Ground-state bootstrap of a ring of double wells with one diagonal

On the whole of ℝ⁴, with ħ = 1, H = ½(p_x² + p_y² + p_z² + p_w²) + V and
  V = −0.5(x² + y² + z² + w²) + 0.25(x⁴ + y⁴ + z⁴ + w⁴) + [(x − y)² + (y − z)² + (z − w)²] + 3[(x − w)² + (x − z)²].
Bound the ground energy E₀ on both sides.

Bounds, including derived ones, are rounded outwards (lower ones down, upper ones up). Widths and growth factors come from the printed numbers.

Expanded, V = 0.25x⁴ + 0.25y⁴ + 0.25z⁴ + 0.25w⁴ + 6.5x² − 2xy − 6xz − 6xw + 1.5y² − 2yz + 4.5z² − 2zw + 3.5w². The ground state is invariant under (x, y, z, w) → (−x, −y, −z, −w). The partial derivatives of V are
  V_x = x³ + 13x − 2y − 6z − 6w
  V_y = y³ − 2x + 3y − 2z
  V_z = z³ − 6x − 2y + 9z − 2w
  V_w = w³ − 6x − 2z + 7w
Stationarity, ⟨[H, O]⟩ = 0, gives
  O = xp_x: ⟨p_x²⟩ = ⟨x⁴⟩ + 13⟨x²⟩ − 2⟨xy⟩ − 6⟨xz⟩ − 6⟨xw⟩
  O = yp_y: ⟨p_y²⟩ = ⟨y⁴⟩ − 2⟨xy⟩ + 3⟨y²⟩ − 2⟨yz⟩
  O = zp_z: ⟨p_z²⟩ = ⟨z⁴⟩ − 6⟨xz⟩ − 2⟨yz⟩ + 9⟨z²⟩ − 2⟨zw⟩
  O = wp_w: ⟨p_w²⟩ = ⟨w⁴⟩ − 6⟨xw⟩ − 2⟨zw⟩ + 7⟨w²⟩
  O = xp_y − yp_x: −⟨x³y⟩ + ⟨xy³⟩ − 2⟨x²⟩ − 10⟨xy⟩ − 2⟨xz⟩ + 2⟨y²⟩ + 6⟨yz⟩ + 6⟨yw⟩ = 0
  O = xp_z − zp_x: −⟨x³z⟩ + ⟨xz³⟩ − 6⟨x²⟩ − 2⟨xy⟩ − 4⟨xz⟩ − 2⟨xw⟩ + 2⟨yz⟩ + 6⟨z²⟩ + 6⟨zw⟩ = 0
So E₀ = ⟨ε⟩, with ε = 0.75x⁴ + 0.75y⁴ + 0.75z⁴ + 0.75w⁴ + 13x² − 4xy − 12xz − 12xw + 3y² − 4yz + 9z² − 4zw + 7w².

Every state has ⟨O†O⟩ ≥ 0, and the ground state also has ⟨O†[H, O]⟩ ≥ 0, as O cannot lower its energy. For O = ∂_x + W, with a polynomial W, these are ⟨P⟩ ≥ 0 and ⟨N⟩ ≥ 0, where
  P = xV_x + W² − W_x, N = ½V_xx − 2WV_x + 0.5|∇W|², and likewise in the other variables.

From below:
  O = ∂_x + 3.2x − 0.6y − 1.2z − 1.2w: P₁ = x⁴ + 23.24x² − 5.84xy − 13.68xz − 13.68xw + 0.36y² + 1.44yz + 1.44yw + 1.44z² + 2.88zw + 1.44w² − 3.2
  O = ∂_y − 0.6x + 1.7y − 0.7z − 0.3w: P₂ = y⁴ + 0.36x² − 4.04xy + 0.84xz + 0.36xw + 5.89y² − 4.38yz − 1.02yw + 0.49z² + 0.42zw + 0.09w² − 1.7
  O = ∂_z − 1.2x − 0.7y + 2.7z − 0.7w: P₃ = z⁴ + 1.44x² + 1.68xy − 12.48xz + 1.68xw + 0.49y² − 5.78yz + 0.98yw + 16.29z² − 5.78zw + 0.49w² − 2.7
  O = ∂_w − 1.2x − 0.3y − 0.7z + 2.4w: P₄ = w⁴ + 1.44x² + 0.72xy + 1.68xz − 11.76xw + 0.09y² + 0.42yz − 1.44yw + 0.49z² − 5.36zw + 12.76w² − 2.4
  ε − 0.5P₁ − 0.5P₂ − 0.5P₃ − 0.5P₄ = 0.25x⁴ + 0.25y⁴ + 0.25z⁴ + 0.25w⁴ − 0.24x² − 0.26xy − 0.18xz − 0.3xw − 0.415y² + 0.15yz + 0.02yw − 0.355z² − 0.08zw − 0.39w² + 5
This is 3.9 plus a sum of squares, whose exact Gram matrix has size 11.
Hence E₀ ≥ 3.9.

From above:
  O = ∂_x + 3.69x − 0.159y − 0.304z − 0.355w: N₅ = −7.38x⁴ + 0.318x³y + 0.608x³z + 0.71x³w − 94.44x² + 18.894xy + 52.184xz + 53.51xw − 0.636y² − 3.124yz − 3.328yw − 3.648z² − 7.908zw − 4.26w² + 13.429911
  O = ∂_y − 0.159x + 2.09y − 0.207z − 0.034w: N₆ = 0.318xy³ − 4.18y⁴ + 0.414y³z + 0.068y³w − 0.636x² + 9.314xy − 1.464xz − 0.136xw − 11.04y² + 9.602yz + 0.204yw − 0.828z² − 0.136zw + 3.718693
  O = ∂_z − 0.304x − 0.207y + 3.14z − 0.136w: N₇ = 0.608xz³ + 0.414yz³ − 6.28z⁴ + 0.272z³w − 3.648x² − 3.7xy + 43.152xz − 2.848xw − 0.828y² + 16.286yz − 1.372yw − 55.02z² + 15.008zw − 0.544w² + 9.5066805
  O = ∂_w − 0.355x − 0.034y − 0.136z + 2.82w: N₈ = 0.71xw³ + 0.068yw³ + 0.272zw³ − 5.64w⁴ − 4.26x² − 0.408xy − 3.052xz + 38.81xw − 0.136yz + 0.476yw − 0.544z² + 13.184zw − 37.98w² + 7.5490385
  −ε − 0.13N₅ − 0.25N₆ − 0.16N₇ − 0.18N₈ = 0.2094x⁴ − 0.04134x³y − 0.07904x³z − 0.0923x³w − 0.0795xy³ − 0.09728xz³ − 0.1278xw³ + 0.295y⁴ − 0.1035y³z − 0.017y³w − 0.06624yz³ − 0.01224yw³ + 0.2548z⁴ − 0.04352z³w − 0.04896zw³ + 0.2652w⁴ + 0.78668x² − 0.11928xy − 0.77288xz − 1.45242xw − 0.02484y² − 0.57566yz + 0.51548yw + 0.58236z² + 0.28764zw + 0.47724w² − 5.55545749
This is −5.78 plus a sum of squares, whose exact Gram blocks have sizes 11 and 4.
Hence E₀ ≤ 5.78.

Give weight 1 to x, y, z and w and weight 2 to each momentum. Both conditions, for all O up to a total weight, and stationarity, for products of two such O, form a semidefinite program in the moments. Its least and greatest ⟨H⟩ bound E₀, and its duals are checked exactly. The width between the bounds is relative to the zero-point energy, E₀ − min V ≈ 5.75.

constraints | free moments | lower | upper | width | seconds
⟨V⟩ with position moments only | 45 | −1.0001 | none | — | 0.03
weight 2, without ⟨O†[H, O]⟩ ≥ 0 | 39 | 4.04 | none | — | 0.04
weight 2 (19 operators) | 39 | 4.04 | 5.09 | 0.18 | 0.08
weight 3 (55 operators) | 143 | 4.729 | 4.85 | 0.021 | 2

Trial states give E₀ ≤ 5.38 (Hartree product) and E₀ ≤ 4.747 (15 oscillator states a variable). The bootstrap's upper bound passes the first at weight 2.

With constraints left out at weight 3, each bound's distance from the opposite end of the best interval, [4.729, 4.747], grows by the factor in brackets:

restriction | lower | upper
momenta appear in no product | 4.721 (×1.4) | 4.91 (×1.5)
no O above weight 2 mixes three variables | 4.728 (×1.1) | 4.85 (×1.0)
⟨O†[H, O]⟩ ≥ 0 only to weight 2, stationarity kept | 4.04 (×39) | 5.09 (×3.0)
no O of weight 3 acts on x | 4.704 (×2.4) | 4.86 (×1.1)
no O of weight 3 acts on y | 4.64 (×5.9) | 4.86 (×1.1)

The same constraints bound other means. The further columns are uncertified.

mean of | certified at weight 3 | a loose optimum at weight 2, without ⟨O†[H, O]⟩ ≥ 0 | Hartree product state
x² | [0.37, 0.63] | 0.9924 | 0.64
y² | [0.43, 0.67] | 1.05 | 0.70
z² | [0.38, 0.64] | 1.01 | 0.66
w² | [0.40, 0.66] | 1.03 | 0.68
xy | [0.22, 0.48] | 0.84 | 0.50
zw | [0.24, 0.50] | 0.86 | 0.51
yw | [0.20, 0.46] | 0.82 | 0.50
x⁴ | [0.41, 0.78] | 0.9848 | 0.71
p_x² | [1.662, 1.757] | 1.62 | 1.93

The loose optimum has ⟨x⁴⟩/⟨x²⟩² = 1.00, as if |x| took a single value, while the true ratio is in [1.0, 5.7]. O = x + 0.74y + 0.76z + 0.76w − 0.15x³ has zero mean, ⟨O[H, O]⟩ ≤ 1.2257 and ⟨O²⟩ ≥ 2.6845, so E₁ − E₀ ≤ 0.457 (diagonalization gives 0.298). The harmonic approximation min V + ½Σω, with min V ≈ −1 and ω ≈ 1.41, 2.61, 3.66, 4.66, gives 5.17, which is provably too high.